⁸Be in the p3/2–p1/2 shell model with a surface delta force

⁸Be is modelled as two protons and two neutrons outside an inert ⁴He core, in the finite basis of the orbits 0p3/2 and 0p1/2 at ε = 0 and 3 MeV. They interact only through the surface delta force −4πA δ(Ω₁₂), with all radial integrals set to 1 and A = 2.5 MeV for pairs of isospin 0 and 2 MeV for isospin 1. Bound the ground-state energy E, the lowest of 51 levels.

After allowing for any numerical error, bounds are rounded outwards (lower ones down, upper ones up). Gaps come from the printed numbers, and each set of other percentages is rounded to sum to 100%, counting any unlisted rest.

Diagonal elements of the interaction V, in MeV:
p3/2–p3/2, J = 0…3: −4.00, −3.00, −0.80, −3.00
p3/2–p1/2, J = 1, 2: −5.00, −3.00 (T = 0) and 0, −1.60 (T = 1)
p1/2–p1/2, J = 0, 1: −2.00, −2.50
Between J = 0 pairs in p3/2, p1/2, V ≈ [−4.00, −2.83; −2.83, −2.00].

Average over all determinants of protons (p3/2)², neutrons (p3/2)². Pair counts times means of the unrounded V, isospin 0 then 1, are 2.5·(−3.000) + 3.5·(−1.333) for p3/2–p3/2. With Σε = 0, this centroid gives E ≤ −12.16.

H is the sum over 6 pairs of V + (ε₁ + ε₂)/3, whose lowest eigenvalues, with their (J, T), are at least −6.873 (1, 0), −5.465 (0, 1), −3.001 (3, 0) and −2.001 (2, 0). So E ≥ 6·(−6.873) ≥ −41.24. By Yang's bound one pair state holds at most 4·10/(2·12) = 5/3 pairs, so filling the multiplets gives E ≥ 5·(−6.873) + 1·(−5.465) ≥ −39.83.

Minimizing ⟨H⟩ over two-body density matrices that obey necessary conditions gives a lower bound. Coupled to good angular momentum, the matrix has 15 entries. D, Q and G require ⟨O†O⟩ ≥ 0 for O = aa, a†a† and a†a, and T1 and T2 require ⟨O†O + OO†⟩ ≥ 0 for a†a†a† and a†a†a, in blocks labelled by the rank and isospin of O. Where a row's optimum clearly violates a block not yet imposed, one is named.
conditions | blocks, largest size | E ≥ | gap | violated eigenvalue | time
D | 6, 3 | −41.238 | 103% | G(0, 1): −0.67 | 10 ms
DQ | 12, 3 | −41.238 | 103% | G(0, 1): −0.67 | 20 ms
DG | 14, 4 | −26.826 | 2.5% | T2(3/2, 1/2): −0.050 | 20 ms
DQG | 20, 4 | −26.826 | 2.5% | T2(3/2, 1/2): −0.050 | 30 ms
+T1 | 27, 5 | −26.811 | 2.4% | T2(3/2, 1/2): −0.050 | 30 ms
+T2 | 36, 17 | −26.538 | 0.47% | – | 70 ms
From above, Hartree–Fock (40 ms) gives −21.171 and diagonalization (51 states, 9 ms) gives −26.471. So −26.538 ≤ E ≤ −26.471 MeV, with the lower bound from the +T2 row, whose own certificate isn't printed. Gaps to that upper bound are shares of 14.311 MeV, the trial state's gain below the centroid.

In the trial state, the DQG certificate's squares make up its gap of 0.355 MeV (G 79%, D 21%). Of its 8 G blocks, these matter most. Listed, from unrounded values, are the lowest eigenvalue at the DQ optimum, the MeV lost if the block is dropped, its squares' value in the trial state, and the main transitions in its leading square.
block | eigenvalue | loss | value | transitions
(1, 0) | −0.67 | 9.7 | 0.01 | 32% p3/2→p3/2, 30% p1/2→p3/2, 28% p1/2→p1/2
(0, 1) | −0.67 | 1.1 | <0.001 | 65% p3/2→p3/2, 35% p1/2→p1/2
(2, 1) | −0.66 | 0.12 | 0.27 | 68% p1/2→p3/2, 24% p3/2→p3/2, 8% p3/2→p1/2

The orbits' occupations (uncertified), and the number of pairs in the fullest J = 0 isotriplet, with I the total spin:
optimum | p3/2 | p1/2 | pairs | ⟨I²⟩
DQ | 2.83 | 1.17 | <0.001 | −11.0
DQG | 3.01 | 0.99 | 1.11 | 0.007
+T1 | 3.02 | 0.98 | 1.10 | 0.009
+T2 | 3.14 | 0.86 | 1.59 | 0.0
Hartree–Fock | 3.21 | 0.79 | 1.08 | 7.7
diagonalization | 3.12 | 0.88 | 1.66 | 0

Neighbouring nuclei, with the same H, have these two lower bounds and upper bound:
nucleus | DQG | +T2, proton number fixed exactly | E ≤
⁷Be | −14.07 | −13.14 | −12.78
⁸Be | −26.83 | −26.54 | −26.47
⁹Be | −34.06 | −30.65 | −28.98
¹⁰Be | −40.97 | −36.92 | −36.82
Removing a neutron from ⁸Be changes E by 13.33 to 13.76 MeV. E(⁷Be) + E(⁹Be) − 2E(⁸Be) is between 9.15 and 11.32, so ⁸Be lies below its neighbours' mean.